A one-dimensional cluster A₅B with contact forces

The real line holds five bosons A of mass 9 and one particle B of mass 1. H = Σpᵢ²/2mᵢ + Σgᵢⱼδ(xᵢ − xⱼ) over 15 pairs (ħ = 1), where g(AA) = 0 and g(AB) = −1. Is A₅B stable, and where is the bottom E of its spectrum?

Decimal bounds, including those on the margin of stability, are rounded outwards (lower ones down, upper ones up). Percentages come from the printed bounds.

A pair of reduced mass μ has the cusp exp(−κ|x|), with κ = −μg: κ(AA) = 0 × 9/2 = 0 and κ(AB) = 1 × 9/10 = 9/10. So AB is bound at −½ × 9/10 × 1 = −9/20.

Hall–Post: the internal kinetic energy is the sum of the pairs' relative ones with weights (mᵢ + mⱼ)/46, and each weight divides that pair's energy. That gives E ≥ −5 × (9/20)/(5/23) = −207/20 = −10.3500.

Barta: E is at least the least Hψ/ψ of any positive ψ. The product ψ of the 15 cusps cancels every δ, and decays in each gap at the rate a = Σκ of the pairs spanning it. With vᵢ = −∂ᵢ ln ψ/mᵢ, the three orderings up to reflection have
ordering | a | v | Hψ/ψ = −Σ½mv² | probability
AAAAAB | 9/10, 9/5, 27/10, 18/5, 9/2 | −1/10, −1/10, −1/10, −1/10, −1/10, 9/2 | −9/200 − 9/200 − 9/200 − 9/200 − 9/200 − 81/8 = −207/20 | 1/16
AAAABA | 9/10, 9/5, 27/10, 18/5, 9/10 | −1/10, −1/10, −1/10, −1/10, 27/10, 1/10 | −9/200 − 9/200 − 9/200 − 9/200 − 729/200 − 9/200 = −387/100 | 5/16
AAABAA | 9/10, 9/5, 27/10, 9/5, 9/10 | −1/10, −1/10, −1/10, 9/10, 1/10, 1/10 | −9/200 − 9/200 − 9/200 − 81/200 − 9/200 − 9/200 = −63/100 | 5/8
The least value, in AAAAAB, proves E ≥ −207/20 = −10.3500. The probabilities go as 1/Πa, and averaging gives E ≤ −9/4 = −2.2500.

The v need not be a gradient. Squaring ∂ᵢ + mᵢvᵢ proves E ≥ −max Σ½mv² whenever the separation speeds of two neighbours, before and after their exchange, add up to at least −2g: 0 for AA and 2 for AB. The optimum rounds to this, with v reversed and negated in mirror images.
ordering | v | Σ½mv²
AAAAAB | −0.07, −0.07, −0.07, −0.07, −0.07, 3.08 | 4.85345
AAAABA | −0.22, −0.22, −0.22, −0.22, 1.85, 0.7 | 4.78745
AAABAA | −0.39, −0.39, −0.39, 0.61, 0.54, 0.54 | 4.8638
In AAAAAB, for instance, AA has 2 × 0 = 0 and AB has 3.15 − 1.15 = 2 with AAAABA. Hence E ≥ −4.8638.

For an upper bound, let the rate in a gap depend freely on the two groups that it separates: a = 3.1 for A–A₄B, 3.3 for B–A₅, 5 for A₂–A₃B, 5.1 for AB–A₄ and 5.7 for A₃–A₂B.
ordering | probability | v | Σ½mv² | contacts Σga
AAAAAB | 0.3174 | −31/90, −19/90, −7/90, 1/15, 0.2, 3.3 | 6.407 | −3.3
AAAABA | 0.3379 | −31/90, −19/90, −7/90, 1/15, 2, 31/90 | 3.316 | −5.1 − 3.1 = −8.2
AAABAA | 0.3447 | −31/90, −19/90, −7/90, 0.7, 19/90, 31/90 | 1.741 | −5.7 − 5 = −10.7
The unrounded entries give E ≤ −3.7521, and sums of 3, 8 and 24 such functions, which lack in–out correlation between identical particles, give −3.7842, −3.8180 and −3.8360 (1.2 s).

Against E ≤ −3.8360, relative gaps are 170% for Hall–Post, 170% for Barta and 26% for the unrounded v, whose bound is −4.8384 (10 ms). Uncertified, the optimum's multipliers (and the trial state) give probability 0.528 (0.338) to AAAAAB, 0.257 (0.336) to AAAABA and 0.215 (0.326) to AAABAA, while ⟨δ⟩ is 0.97 (1.43) for AA and 1.94 (1.53) for AB.

The same bound on the fragments gives thresholds of at least −3.4911 for A + A₄B, at least −2.2853 for A₂ + A₃B, at least −1.2536 for A₃ + A₂B, −9/20 for AB + A₄ and 0 for B + A₅. So A₅B is stable, by at least 0.3449, or about 9.0% of |E|.